A moment hierarchy for spins 1 on a fullerene cage of 12 pentagons and 8 hexagons

All 36 sites have spin s = 1. H = Σ J Sᵢ·Sⱼ over 54 bonds:
J = 1 on the path 1–2–…–36, 1–9, 1–22, 2–7, 3–21, 4–19, 5–16, 6–14, 8–12, 10–23, 11–33, 13–32, 15–30, 17–29, 18–27, 20–25, 24–34, 26–35, 28–36, 31–36
It has 1.5×10¹⁷ states and 8 site symmetries. Enclose its ground-state energy E₀.

Bounds are rounded outwards (lower ones down, upper ones up). Gaps and percentages come from the printed bounds.

Luttinger–Tisza. As a matrix, J + diag(μ) ⪰ 0 for μ = 2.09 on {1,9,28,29}, 2.48 on {2,8,10,17,22,27,30,36}, 2.35 on {3,11,12,15,16,21,26,35}, 2.72 on {4,5,7,13,14,18,20,23,25,31,33,34} and 2.69 on {6,19,24,32}. Then H + ½Σ μSᵢ² is a sum of squares, and E₀ ≥ −½Σ μ s(s+1) = −½(4×2.09×2 + 8×2.48×2 + 8×2.35×2 + 12×2.72×2 + 4×2.69×2) ≥ −90.400. With s² instead, unentangled states have ⟨H⟩ ≥ −45.200.

Or split H into solvable pieces and their symmetry images, and add up the minima. S(A) sums the spins on the sites A:
  0.5 S₁·S(2,9,22) ≥ −0.5×1×(3 + 1) = −2; likewise S₉·S(1,8,10), S₂₈·S(27,29,36) and S₂₉·S(17,28,30)
  0.5 S₂·S(1,3,7) ≥ −0.5×1×(3 + 1) = −2 [8 images]
  0.5 S₃·S(2,4,21) ≥ −0.5×1×(3 + 1) = −2 [8 images]
  0.5 S₄·S(3,5,19) ≥ −0.5×1×(3 + 1) = −2 [8 images]
  0.5 S₆·S(5,7,14) ≥ −0.5×1×(3 + 1) = −2; likewise S₁₉·S(4,18,20), S₂₄·S(23,25,34) and S₃₂·S(13,31,33)
  0.5 S₇·S(2,6,8) ≥ −0.5×1×(3 + 1) = −2; likewise S₁₈·S(17,19,27), S₂₃·S(10,22,24) and S₃₁·S(30,32,36)
Pairs in several pieces get their full J: 2×0.5 = 1 on 1–2, 1–9, 2–3, 2–7, 3–4, 3–21, 4–5, 4–19, 6–7 (and pairs equivalent by symmetry). So E₀ ≥ −4×2 − 8×2 − 8×2 − 8×2 − 4×2 − 4×2 = −72. Luttinger–Tisza's optimum would make 0.5 S₇·S(2,6,8) ≈ −2.72, below its minimum.

Singlets on 1–22, 2–7, 3–21, 4–5, 6–14, 8–12, 9–10, 11–33, 13–32, 15–16, 17–29, 18–19, 20–25, 23–24, 26–27, 28–36, 30–31, 34–35 give E₀ ≤ −18×2 = −36.

Matrix-product states of spin 0 keeping 10, 30, 100 and 300 multiplets (130 s) certify E₀ ≤ −54.517, −56.792, −57.927 and −58.323. From below, minimize ⟨H⟩ over moments that obey ⟨O†O⟩ ≥ 0 for O in a growing span of operators, and two commutator conditions that any ground state meets. Quadratics are Sᵢ·Sⱼ, Sᵢ×Sⱼ and the symmetric traceless tensors SᵢᵃSⱼᵇ (also with i = j). Gaps are relative to the best trial energy, −58.323:
  the identity and the 36 spins, which is Luttinger–Tisza with the best μ (93 moments, <0.1 s): E₀ ≥ −90.340, gap 55%
  + quadratics on the 54 bonds (985 moments, 0.9 s): E₀ ≥ −63.043, gap 8.1%
  + ⟨[H, Sᵢ·Sⱼ×Sₖ]⟩ = 0 on connected sites, where it needs no new moments (985 moments, 0.8 s): no equation qualifies yet, so no gain
  + ⟨[O†, [H, O]]⟩ ≥ 0 on bonds (1000 moments, 1 s): no gain at this precision
So −1.7512 ≤ E₀/36 ≤ −1.6200. Entanglement gains at least −45.2 + 58.323 = 13.123, and the enclosure's width, 4.72, is 36% of that.

The quadratics gain 27.297 in reaching −63.043. That bound falls to −68.496 (20% of the gain lost) without Sᵢ·Sⱼ, falls to −86.771 (87% of the gain lost) without Sᵢ×Sⱼ and barely changes without the tensors.

Uncertified mean ⟨Sᵢ·Sⱼ⟩ in the last relaxation (trial state in brackets), for 66 of the 630 pairs:
  distance 1: −1.067 (−0.852) on 8 pairs like 1–2, −1.157 (−1.253) on 2 pairs like 1–9, −1.243 (−1.243) on 8 pairs like 2–3, −1.164 (−1.074) on 8 pairs like 2–7, −1.182 (−1.074) on 8 pairs like 3–4, −0.989 (−0.910) on 4 pairs like 3–21, −1.287 (−1.276) on 4 pairs like 4–5
  distance 2: 0.374 (0.313) on 8 pairs like 1–3
  distance 3: −0.467 (−0.440) on 8 pairs like 1–4
  distance 4: 0.391 (0.347) on 8 pairs like 1–5
The pieces' gap of 23% arises as the trial state's unrounded correlations give 0.5 S₁·S(2,9,22) ≈ −1.48 against −2, 0.5 S₂·S(1,3,7) ≈ −1.58 against −2, 0.5 S₃·S(2,4,21) ≈ −1.61 against −2, 0.5 S₄·S(3,5,19) ≈ −1.68 against −2, 0.5 S₆·S(5,7,14) ≈ −1.64 against −2 and 0.5 S₇·S(2,6,8) ≈ −1.70 against −2.

With ⟨H⟩ at most the trial energy, quadratics and commutators certify that in any ground state ⟨Sᵢ·Sⱼ⟩, averaged over the 8 pairs like 1–2, is in [−1.532, 0.001], which leaves its sign open. Likewise S(S+1) ≤ 177.4, so the total spin is at most 12.